Temple and Schur bounds for Ni₅ as a cubane with a dangling site

All 5 sites are Ni²⁺ (s = 1). H = Σ J Sᵢ·Sⱼ over 7 bonds (model values, cm⁻¹):
J = 16 on 1–4, 4–5
J = 14 on 3–4
J = 12 on 1–2, 1–3, 2–3, 2–4
Bound E(S), the lowest energy of total spin S, and find the ground state's spin.

Bounds are rounded outwards (lower ones down, upper ones up), and the squared elements w and the terms of Schur's sum are rounded up. Errors and differences come from the printed numbers.

With S(…) summing spins, H is H₀ = 12 S₁·S₃ + 12 S(1,3)·S₂ + 14 S(1,2,3,5)·S₄ plus V = 2 S₁·S₄ − 2 S₂·S₄ + 2 S₄·S₅. If S(1,3), S(1,2,3) and S(1,2,3,5) have spins a, b and c, H₀ has Kambe's levels ε = 6 b(b+1) − 7 c(c+1) + 7 S(S+1) − 50. Piece by piece,
  2 S₄·S(1,5) ≥ −2×1×(2 + 1) = −6
  −2 S₂·S₄ ≥ −2×1×1 = −2
So V ≥ −6 − 2 = −8.

By Weyl, a sector's nth level is at least its nth ε − 8; ρ is this bound for n = 2. Its first Kambe state has ⟨H⟩ = η ≥ E, where each bond of V adds J × projection factors × the dot product of the groups it joins. V's squared elements w to other states follow from 6j symbols, and only nonzero ones are listed. Temple gives E ≥ η − Σw/(ρ − η) if η < ρ. The Schur complement gives E ≥ L if L < ρ and Σ w/(ε − 8 − L) ≤ η − L.

S = 0, 6 multiplets: (a, b, c) = (1, 0, 1) at ε = −64, (0, 1, 1) at −52, (1, 1, 1) at −52, (2, 1, 1) at −52, …
  η = −64 + 0 + 0 + 2×(−2) = −68, and ρ = −60.
  To (0, 1, 1) at −52: w = 2²×4/9 < 1.778
  To (1, 1, 1) at −52: w = (2 + 2×2)²×1/3 = 12
  To (2, 1, 1) at −52: w = 2²×5/9 < 2.223
  Temple: E ≥ −68 − 16.001/8 ≥ −70.01.
  Schur: L = −69.66 works, as 1.778/9.66 + 12/9.66 + 2.223/9.66 ≤ 0.185 + 1.243 + 0.231 = 1.659 ≤ 1.66.

S = 1, 15 multiplets: (a, b, c) = (0, 1, 2) at ε = −66, (1, 1, 2) at −66, (2, 1, 2) at −66, (1, 0, 1) at −50, …
  η = −66 + 0 − 2×(1/2)×(−3) + 2×(1/2)×(−3) = −66. The lowest ε is degenerate, so Weyl's E ≥ −74 stands.

Diagonalization certifies −69.0717 ≤ E(0) ≤ −69.0716. Errors from that upper end, relative to η − E ≈ −68 + 69.0716 = 1.0716, with Schur and Ritz keeping the lowest Kambe states exactly:
  Weyl: ≥ −72 (273%)
  Temple: ≥ −70.01 (88%)
  1 state: ≥ −69.66 (55%), ≤ −68 (100%)
  4 states: ≥ −69.0741 (0.23%), ≤ −69.0637 (0.74%)
Second-order perturbation theory, −68 − 1.778/12 − 12/12 − 2.223/12 ≈ −69.33, is too low by 24% of η − E.

For other spins Weyl gives E(2) ≥ −64 from (1, 2, 3), E(3) ≥ −42 from (2, 3, 4), E(4) ≥ 14 from (2, 3, 4), and no less for the rest. That leaves S = 0 and 1 open. With every sector diagonalized, E(1) ≤ −73.069 and any other spin has E ≥ −69.0717, so 1 is lowest, by at least 3.9973 cm⁻¹.